Testing six moments of three qubits

X, Y, Z are Pauli matrices. Does any state have these means?
  (a) ⟨X₁⟩ = −0.3, ⟨Z₂⟩ = −0.1, ⟨Z₃⟩ = 0.4, ⟨X₂X₃⟩ = −0.9, ⟨Z₂Z₃⟩ = −0.3, ⟨X₁X₂X₃⟩ = 0.3
  (b) ⟨X₁⟩ = −0.4, ⟨Z₂⟩ = 0.9, ⟨Z₃⟩ = 0.2, ⟨X₂X₃⟩ = 0.2, ⟨Z₂Z₃⟩ = 0, ⟨X₁X₂X₃⟩ = −0.5
  (c) ⟨X₁⟩ = 0.3, ⟨Z₂⟩ = 0.9, ⟨Z₃⟩ = −0.7, ⟨X₂X₃⟩ = −0.1, ⟨Z₂Z₃⟩ = −0.8, ⟨X₁X₂X₃⟩ = −0.4
  (d) ⟨X₁⟩ = 0.1, ⟨Z₂⟩ = 0.1, ⟨Z₃⟩ = −0.3, ⟨X₂X₃⟩ = 0.5, ⟨Z₂Z₃⟩ = 0.5, ⟨X₁X₂X₃⟩ = 0.9

(a) For A = x₁·X₂ + x₂·X₂Z₃ + x₃·iY₂Z₃ + x₄·iY₃ + x₅·iX₁Y₃ with real x, every state has ⟨A†A⟩ = xᵀMx ≥ 0. Here Mᵢⱼ is the real part of ⟨Oᵢ†Oⱼ⟩, for the operators O in A:
  M₁₁ = 1; M₁₂ = ⟨Z₃⟩; M₁₃ = −⟨Z₂Z₃⟩; M₁₄ = 0; M₁₅ = 0
  M₂₂ = 1; M₂₃ = −⟨Z₂⟩; M₂₄ = ⟨X₂X₃⟩; M₂₅ = ⟨X₁X₂X₃⟩
  M₃₃ = 1; M₃₄ = 0; M₃₅ = 0
  M₄₄ = 1; M₄₅ = ⟨X₁⟩
  M₅₅ = 1
With the given numbers, M = [[1, 0.4, 0.3, 0, 0], [0.4, 1, 0.1, −0.9, 0.3], [0.3, 0.1, 1, 0, 0], [0, −0.9, 0, 1, −0.3], [0, 0.3, 0, −0.3, 1]]. No principal 2 × 2 minor is negative. Completing squares,
  10xᵀMx = (1/10)(10x₁ + 4x₂ + 3x₃)² + (1/910)(−2x₂ + 91x₃)² + (1/10)(−9x₂ + 10x₄ − 3x₅)² + (1/910)(3x₂ + 91x₅)² + (2/7)x₂².

No square has a negative coefficient, which proves nothing by itself. But the means are those of 2|↑↑↑⟩ − |↑↓↓⟩ − |↓↑↑⟩ + 2|↓↑↓⟩ − 3|↓↓↑⟩ + |↓↓↓⟩ (with Z = 1 on ↑), of squared norm 20.

(b) With the given numbers, M = [[1, 0.2, 0, 0, 0], [0.2, 1, −0.9, 0.2, −0.5], [0, −0.9, 1, 0, 0], [0, 0.2, 0, 1, −0.4], [0, −0.5, 0, −0.4, 1]]. Completing squares,
  10xᵀMx = (2/5)(5x₁ + x₂)² + (1/10)(−9x₂ + 10x₃)² + (1/6)(3x₂ + 4x₄ − 10x₅)² + (2/33)(11x₄ + 4x₅)² − (84/11)x₅².

The squared forms are independent, so a negative coefficient makes xᵀMx negative for some x, and no state has these means. For example, A = 2X₂Z₃ + 2iY₂Z₃ + iX₁Y₃ demands 9 − 8⟨Z₂⟩ + 4⟨X₁X₂X₃⟩ ≥ 0, but 9 − 8·0.9 + 4·(−0.5) = −0.2.

(c) With the given numbers, M = [[1, −0.7, 0.8, 0, 0], [−0.7, 1, −0.9, −0.1, −0.4], [0.8, −0.9, 1, 0, 0], [0, −0.1, 0, 1, 0.3], [0, −0.4, 0, 0.3, 1]]. Completing squares,
  10xᵀMx = (1/10)(10x₁ − 7x₂ + 8x₃)² + (1/90)(−17x₂ + 18x₃)² + (1/10)(−x₂ + 10x₄ + 3x₅)² + (1/910)(−37x₂ + 91x₅)² + (233/819)x₂².

The means pass, and are those of |↑↑↑⟩ + 4|↑↑↓⟩ − |↓↑↑⟩ + |↓↑↓⟩ − |↓↓↑⟩, of squared norm 20.

(d) With the given numbers, M = [[1, −0.3, −0.5, 0, 0], [−0.3, 1, −0.1, 0.5, 0.9], [−0.5, −0.1, 1, 0, 0], [0, 0.5, 0, 1, 0.1], [0, 0.9, 0, 0.1, 1]]. Completing squares,
  10xᵀMx = (1/10)(10x₁ − 3x₂ − 5x₃)² + (5/6)(−x₂ + 3x₃)² + (1/10)(5x₂ + 10x₄ + x₅)² + (1/990)(85x₂ + 99x₅)² − (758/495)x₂².

No state has these means: A = X₂ + 2X₂Z₃ + iY₂Z₃ − iY₃ − 2iX₁Y₃ demands 11 + 4⟨Z₃⟩ − 2⟨Z₂Z₃⟩ − 4⟨Z₂⟩ − 4⟨X₂X₃⟩ − 8⟨X₁X₂X₃⟩ + 4⟨X₁⟩ ≥ 0, but 11 + 4·(−0.3) − 2·0.5 − 4·0.1 − 4·0.5 − 8·0.9 + 4·0.1 = −0.4.